Barta bounds for the 1sσ level of CB¹⁰⁺ at R = 0.5

An electron in ℝ³ has H = −½Δ − 6/r_A − 5/r_B in atomic units, with A and B fixed 0.5 apart. With ξ = (r_A+r_B)/0.5 and η = (r_B−r_A)/0.5, 1sσ is f(ξ)g(η), where f has no node and g has no node. We enclose its energy E without any integral.

Bounds are rounded outwards (lower ones down, upper ones up). Gaps come from the printed bounds.

The atomic ψ = exp(−6r_A) has Hψ/ψ = −18 − 5/r_B, which has no floor. With both cusps, exp(−6r_A − 5r_B) has Hψ/ψ = −61/2 − 30cos θ, where AB subtends θ at the electron, so −121/2 ≤ E ≤ −1/2.

For E = −8p², 2r_Ar_B(H−E) acts on fg as the sum of
X = −(ξ²−1)∂² − 2ξ∂ + p²(ξ²−1) − 5.5ξ and Y = −(1−η²)∂² + 2η∂ + p²(1−η²) − 0.5η.
X's lowest eigenvalue α and Y's lowest β grow with p and cancel at 1sσ, so α + β ≥ 0 at some p proves E ≥ −8p². By Barta's inequality they lie within the ranges of Xf/f and Yg/g for positive trial functions.

From below, take p = 1.93, t = (ξ−1)/(ξ+1) in [0,1), and f = (ξ+1)^(0.43) e^(−1.93ξ)h(t). Then Xf/f has the term (3.86×1.43 − 5.5)ξ ≥ 0.0198, and the rest is −2.0898 − 0.1849t − [t(1−t)²h″ + (1 − 8.86t + 0.14t²)h′]/h. Put h = exp(∫v dt) with v = 0.02. That makes the rest
−2.1098 − 0.0081t − 0.002t² − 0.0004t³,
which runs from −2.1098 at t = 0 to −2.1203 at 1. Adding the ξ term's 0.0198, α ≥ −2.101.
Put g = exp(∫v dη) with v = 0.45 + 1.26η − 0.24η² − 0.16η³. Then Yg/g = 3.7249 − 0.5η − 3.7249η² − (1−η²)(1.4625 + 0.654η + 0.8916η² − 0.7488η³ − 0.3456η⁴ + 0.0768η⁵ + 0.0256η⁶) + 2η(0.45 + 1.26η − 0.24η² − 0.16η³)
= 2.2624 − 0.254η − 0.634η² + 0.9228η³ + 0.9172η⁴ − 0.8256η⁵ − 0.3712η⁶ + 0.0768η⁷ + 0.0256η⁸,
whose turning and end values are 2.2800 at η = −1, 2.1193 at −0.75, 2.2837 at −0.16, 2.1177 at 0.53, 2.1596 at 0.87 and 2.1200 at 1. So β ≥ 2.117, α + β ≥ 0.016, and E ≥ −8(1.93)² ≥ −29.80. Here and below, coefficients are shown rounded, but each step and value uses the exact ones.

From above, take p = 1.902, and f = (ξ+1)^(0.445) e^(−1.902ξ)h(t). Then Xf/f has the term (3.804×1.445 − 5.5)ξ ≤ −0.00322, and the rest is −2.1378 − 0.1980t − [t(1−t)²h″ + (1 − 8.718t + 0.11t²)h′]/h. Put h = exp(∫v dt) with v = 0.023. That makes the rest
−2.1608 + 0.0020t − 0.0015t² − 0.0005t³,
whose turning and end values are −2.1608 at t = 0, −2.1602 at 0.52 and −2.1608 at 1. Adding the ξ term's −0.00322, α ≤ −2.163.
Put g = exp(∫v dη) with v = 0.519 + 1.202η − 0.288η² − 0.145η³. Then Yg/g = 3.6176 − 0.5η − 3.6176η² − (1−η²)(1.4714 + 0.6717η + 0.7109η² − 0.8429η³ − 0.2656η⁴ + 0.0835η⁵ + 0.0210η⁶) + 2η(0.519 + 1.202η − 0.288η² − 0.145η³)
= 2.1462 − 0.1337η − 0.4531η² + 0.9385η³ + 0.6865η⁴ − 0.9264η⁵ − 0.2867η⁶ + 0.0835η⁷ + 0.0210η⁸,
whose turning and end values are 2.1520 at η = −1, 1.9727 at −0.75, 2.1543 at −0.11, 2.0874 at 0.40, 2.1544 at 0.83 and 2.0760 at 1. So β ≤ 2.155, α + β ≤ −0.008, and E ≤ −8(1.902)² ≤ −28.94.

At p = 1.93, α's floor −2.101 becomes −2.26 without the coefficient 0.02. At p = 1.93, β's floor 2.117 becomes 1.22 without the coefficient 0.45, −0.40 without the coefficient 1.26, 1.80 without the coefficient −0.24 and 2.00 without the coefficient −0.16. Without (ξ+1)^(0.43), Xf/f would fall like −1.64ξ and give no bound.

Tuning p and the polynomials in the two exponents, of the listed degrees in t and η, gives these bounds on E. It starts from a fit to the finite-difference results below. The slack is how far the floors lie under α and β at the true p.
degrees | lower | upper | gap/(−E) | slack under α, β | time
0, 0 | −70.5 | −22.2 | 165% | 0.2, 3 | 4 ms
0, 1 | −60.6 | −26.9 | 115% | 0.2, 2 | 40 ms
1, 2 | −30.9 | −27.5 | 12% | 0.0002, 0.2 | 0.1 s
1, 3 | −30.0 | −28.9 | 3.8% | 0.0002, 0.1 | 0.1 s
2, 4 | −29.59 | −29.00 | 2.0% | 5×10⁻⁶, 0.04 | 0.1 s
3, 6 | −29.335 | −29.257 | 0.27% | <10⁻⁶, 0.006 | 0.1 s
4, 8 | −29.2996 | −29.2909 | 0.030% | <10⁻⁶, 0.0007 | 0.1 s

Finite differences, uncertified, give E ≈ −29.2954 and α = −β ≈ −2.132. At degree 4, the best Yg/g touches its floor at −0.74 (weight 0.23), 0.53 (weight 0.55) and 1.00 (weight 0.22), the weights being the Lagrange multipliers of the search for the highest floor. As a distribution these have ⟨η⟩ = 0.34 and ⟨η²⟩ = 0.50, against the true 0.34 and 0.48.